Ising model on the fcc lattice, with J₁, J₂, W and h

The infinite fcc lattice consists of the integer points (x, y, z) with x + y + z even, with metric R² = x² + y² + z². Each site has a spin σ = ±1, and H = Σ J σᵢσⱼ + Σ W σᵢσⱼσₖ − Σ h σᵢ, counting each pair once, with couplings labelled by symmetry class. W acts on every image of the equilateral triangle (0,0,0), (1,1,0), (1,0,1) (8 per site).

class | R² | example | pairs per site
1 | 2 | (0,0,0) to (1,1,0) | 6
2 | 4 | (0,0,0) to (2,0,0) | 3

Bound the ground-state energy per site, E₀, for (J₁, J₂, W, h) = (2, −1, 1, 2), (10, 1, −2, 1), (4, 3, 1, 62), (3, 1, 1, 10) and (3, 2, −1, 16).

With spatial averages M = ⟨σ⟩, C = ⟨σᵢσⱼ⟩ and T = ⟨σᵢσⱼσₖ⟩, the energy per site is E = 6J₁C₁ + 3J₂C₂ + 8WT − hM. An inequality that holds in every state of a small cluster can be averaged over all the cluster's symmetry images. That makes it a linear constraint on these moments in any configuration, periodic or not. Below, a, b, c, … are the values on a cluster's sites, in order, and brackets give the classes of their pairs. Each step adds a constraint that the last optimum violates, and minimizes E again. The steps were picked from a wider search, with the final certificate known.

For (2, −1, 1, 2), E = −2M + 12C₁ − 3C₂ + 8T. Term by term, E ≥ −25 at the moments (M, C₁, C₂, T) = (1, −1, 1, −1).
On the pair a (0,0,0), b (1,1,0) [in class 1], L₁ = ⟨(1−a)(1−b)⟩ = 1 − 2M + C₁ ≥ 0. It was −2 at the last optimum; now linear programming gives E ≥ −23 at (0, −1, 1, −1).
On the equilateral triangle a (0,0,0), b (1,1,0), c (1,0,1) [all pairs in class 1], ⟨(a+b+c)²⟩ = 3 + 6C₁ ≥ 1, as the sum is odd, so L₂ = 1 + 3C₁ ≥ 0. It was −2; now E ≥ −47/3 at (1/3, −1/3, 1, −1).
On the regular tetrahedron a (0,0,0), b (1,1,0), c (1,0,1), d (0,1,1) [all pairs in class 1], ⟨(a+b+c+d−1)²⟩ = 5 − 8M + 12C₁ ≥ 1, so L₃ = 1 − 2M + 3C₁ ≥ 0. It was −2/3; now E ≥ −15 at (0, −1/3, 1, −1).
On (0,0,0), (1,1,0), (1,0,1) [all pairs in class 1; abc in T], L₄ = ⟨(1+a)(1+b)(1+c)⟩ = 1 + 3M + 3C₁ + T ≥ 0. It was −1; now E ≥ −69/5 at (1/5, −1/5, 1, −1).
On the regular tetrahedron a (0,0,0), b (1,1,0), c (1,0,1), d (0,1,1), add these lines, whose means follow the arrows:
  a + b + c + d → 4M
  2(ab + ac + ad + bc + bd + cd) → 12C₁
  3(abc + abd + acd + bcd) → 12T
Over 2⁴ states the least sum is −4, so L₅ = 1 + M + 3C₁ + 3T ≥ 0. It was −12/5; now E ≥ −8 at (1/2, 0, 1, −1/2).
The certificate is E + 8 = (3/2)L₁ + (5/6)L₃ + (8/3)L₅ + 3(1 − C₂), in which no term is negative. From above, a search of periodic cells suggests σ = −1 only at (0,0,0), with periods (2,0,0), (0,2,0), (0,0,2) (4-site cell, L1₂ order). Per cell 12 of 24 and 0 of 12 pairs are antiparallel, which matches the optimum, so E₀ = −8.
Relative to the ordering energy (a uniformly random configuration’s energy minus this one’s), 8, the gap went 213%, 188%, 96%, 88%, 73%, 0, and dropping one constraint reopens it to 13% (L₁), 6.9% (L₃) or 73% (L₅). As C₁ = −(1/2)L₁ + (1/2)L₃, any configuration within ε of E₀ has −(1/3)ε ≤ C₁ ≤ (3/5)ε.

For (10, 1, −2, 1), E = −M + 60C₁ + 3C₂ − 16T. With L₁ to L₅, E ≥ −39 at (0, −1/3, −1, 1).
On (0,0,0), (2,0,0), (1,1,0) [ac, bc in class 1; ab in 2], (a+b+c)² ≥ 1 gives L₆ = 1 + 2C₁ + C₂ ≥ 0. It was −2/3; now E ≥ −37 at (0, −1/3, −1/3, 1).
On the sites of L₄, L₇ = ⟨(1−a)(1−b)(1−c)⟩ = 1 − 3M + 3C₁ − T ≥ 0. It was −1; now E ≥ −110/3 at (−1/3, −1/3, −1/3, 1).
On the sites of L₅, add:
  −(a + b + c + d) → −4M
  2(ab + ac + ad + bc + bd + cd) → 12C₁
  −3(abc + abd + acd + bcd) → −12T
Over 2⁴ states the least sum is −4, so L₈ = 1 − M + 3C₁ − 3T ≥ 0. It was −8/3; now E ≥ −21 at (0, −1/3, −1/3, 0).
On a (1,−1,0), b (0,0,0), c (2,0,0), d (1,1,0), e (1,0,1) [ab, ac, ae, bd, be, cd, ce, de in 1; ad, bc in 2], ⟨(a+b+c+d+e)²⟩ = 5 + 16C₁ + 4C₂ ≥ 1, so L₉ = 1 + 4C₁ + C₂ ≥ 0. It was −2/3; now E ≥ −19 at (0, −1/3, 1/3, 0).
The certificate is E + 19 = (17/4)L₃ + (77/16)L₄ + (111/16)L₈ + 3L₉. Take σ = −1 only where 2x + z ≡ 0, 1 mod 4 (4-site cell, chalcopyrite-like order). Per cell 16 of 24 and 4 of 12 pairs are antiparallel, which matches the optimum, so E₀ = −19.
Relative to the ordering energy, 19, the gap went 105%, 95%, 93%, 11%, 0, and dropping one constraint reopens it to 23% (L₄), 82% (L₈) or 11% (L₉). Dropping just L₃ costs nothing. For general couplings the multipliers are (4J₁ − 8J₂ + 8W + h)/4 on L₃, (12J₁ − 24J₂ + 8W − 3h)/16 on L₄, (4J₁ − 8J₂ − 40W − h)/16 on L₈ and 3J₂ on L₉. Varying h alone, the proof holds for −16 ≤ h ≤ 80/3.

For (4, 3, 1, 62), E = −62M + 24C₁ + 9C₂ + 8T. With L₁ to L₉, E ≥ −55 at (1, 1, −1, −1).
On (0,0,0), (2,0,0) [in class 2], L₁₀ = ⟨(1−a)(1−b)⟩ = 1 − 2M + C₂ ≥ 0. It was −2; now E ≥ −267/7 at (5/7, 3/7, 3/7, −1).
On (0,0,0), (1,1,0), (1,0,1), add:
  −(a + b + c) → −3M
  −(ab + ac + bc) → −3C₁
  3abc → 3T
Over 2³ states the least sum is −3, so L₁₁ = 1 − M − C₁ + T ≥ 0. It was −8/7; now E ≥ −35 at (1/2, 0, 0, −1/2).
On the sites of L₉, ⟨(a+b+c+d+e−2)²⟩ = 9 − 20M + 16C₁ + 4C₂ ≥ 1, so L₁₂ = 2 − 5M + 4C₁ + C₂ ≥ 0. It was −1/2; now E ≥ −161/5 at (3/5, 1/5, 1/5, −1/5).
On the regular octahedron a (1,0,−1), b (1,−1,0), c (0,0,0), d (2,0,0), e (1,1,0), f (1,0,1) [ab, ac, ad, ae, bc, bd, bf, ce, cf, de, df, ef in 1; af, be, cd in 2], ⟨(a+b+c+d+e+f−3)²⟩ = 15 − 36M + 24C₁ + 6C₂ ≥ 1, so L₁₃ = 7 − 18M + 12C₁ + 3C₂ ≥ 0. It was −4/5; now E ≥ −91/3 at (2/3, 1/3, 1/3, 0).
The certificate is E + 91/3 = 4L₁ + 2L₁₀ + 8L₁₁ + (7/3)L₁₃. Take σ = −1 only where 3x + 5y − z ≡ 0 mod 12 (6-site cell). Per cell 12 of 36 and 6 of 18 pairs are antiparallel, which matches the optimum, so E₀ = −91/3.
Relative to the ordering energy, 91/3, the gap went 81%, 26%, 15%, 6.2%, 0, and dropping one constraint reopens it to 8.8% (L₁₀), 26% (L₁₁) or 6.2% (L₁₃). Dropping just L₁ costs nothing. The simpler choice of σ = −1 only where 2x + z ≡ 0 mod 4 (4-site cell, D0₂₂ order) has moments (1/2, 0, 2/3, −1/2), so the certificate's nonzero term is L₁₀ = 2/3, and it lies 2·(2/3) = 4/3 above the lower bound.

For (3, 1, 1, 10), E = −10M + 18C₁ + 3C₂ + 8T. With L₁ to L₁₃, E ≥ −8 at (1/5, −1/10, −3/5, −3/10).
On a (1,−1,0), b (0,0,0), c (2,0,0), d (1,1,0), e (1,0,1), add:
  −2(a + b + c + d) → −8M
  ab + ac + bd + cd → 4C₁
  2(ad + bc) → 4C₂
  abe + ace + bde + cde → 4T
Over 2⁵ states the least sum is −4, so L₁₄ = 1 − 2M + C₁ + C₂ + T ≥ 0. It was −2/5; now E ≥ −39/5 at (1/5, −1/5, −1/5, −1/5).
On the sites of L₁₃, ⟨(a+b+c+d+e+f−1)²⟩ = 7 − 12M + 24C₁ + 6C₂ ≥ 1, so L₁₅ = 1 − 2M + 4C₁ + C₂ ≥ 0. It was −2/5; now E ≥ −23/3 at (1/3, −1/9, 1/9, −1/3).
The certificate is E + 23/3 = (26/9)L₃ + (16/9)L₅ + (8/3)L₁₄ + (1/3)L₁₅. Take σ = −1 only where x − z ≡ 0 mod 3 (3-site cell). Per cell 10 of 18 and 4 of 9 pairs are antiparallel, which matches the optimum, so E₀ = −23/3.
Relative to the ordering energy, 23/3, the gap went 4.3%, 1.7%, 0, and dropping one constraint reopens it to 54% (L₅), 2.9% (L₁₄) or 1.7% (L₁₅). Dropping just L₃ costs nothing. For general couplings the multipliers are (2J₁ − 28J₂ + 8W + 4h)/9 on L₃, (4J₁ − 2J₂ + 16W − h)/9 on L₅, (2J₂ + 8W + h − 4J₁)/3 on L₁₄ and (4J₁ + 7J₂ − 8W − h)/3 on L₁₅. Varying h alone, the proof holds for 7/2 ≤ h ≤ 11.

For (3, 2, −1, 16), E = −16M + 18C₁ + 6C₂ − 8T. With L₁ to L₁₅, E ≥ −9 at (1/4, 0, −1/2, 1/4).
On the regular octahedron a (1,0,−1), b (1,−1,0), c (0,0,0), d (2,0,0), e (1,1,0), f (1,0,1), add:
  −4(a + b + c + d + e + f) → −24M
  2(ab + ac + ad + ae + bc + bd + bf + ce + cf + de + df + ef) → 24C₁
  4(af + be + cd) → 12C₂
  −3(abc + abd + ace + ade + bcf + bdf + cef + def) → −24T
Over 2⁶ states the least sum is −12, so L₁₆ = 1 − 2M + 2C₁ + C₂ − 2T ≥ 0. It was −1/2; now E ≥ −22/3 at (1/3, 0, −1/3, 0).
The certificate is E + 22/3 = (4/3)L₇ + (5/6)L₁₀ + (11/6)L₁₅ + (10/3)L₁₆. Take σ = −1 only where 3x + 5y − z ≡ 0, 4 mod 12 (6-site cell). Per cell 18 of 36 and 12 of 18 pairs are antiparallel, which matches the optimum, so E₀ = −22/3.
Relative to the ordering energy, 22/3, the gap went 23%, 0, and dropping one constraint reopens it to 3.0% (L₇), 7.7% (L₁₅) or 23% (L₁₆). Dropping just L₁₀ costs nothing. The simpler choice of σ = −1 only where x + y − z ≡ 0 mod 4 (2-site cell, L1₁ order) has moments (0, 0, −1, 0), so the certificate's nonzero term is L₇ = 1, and it lies (4/3)·1 = 4/3 above the lower bound.

The searches whose results were kept took 1 s.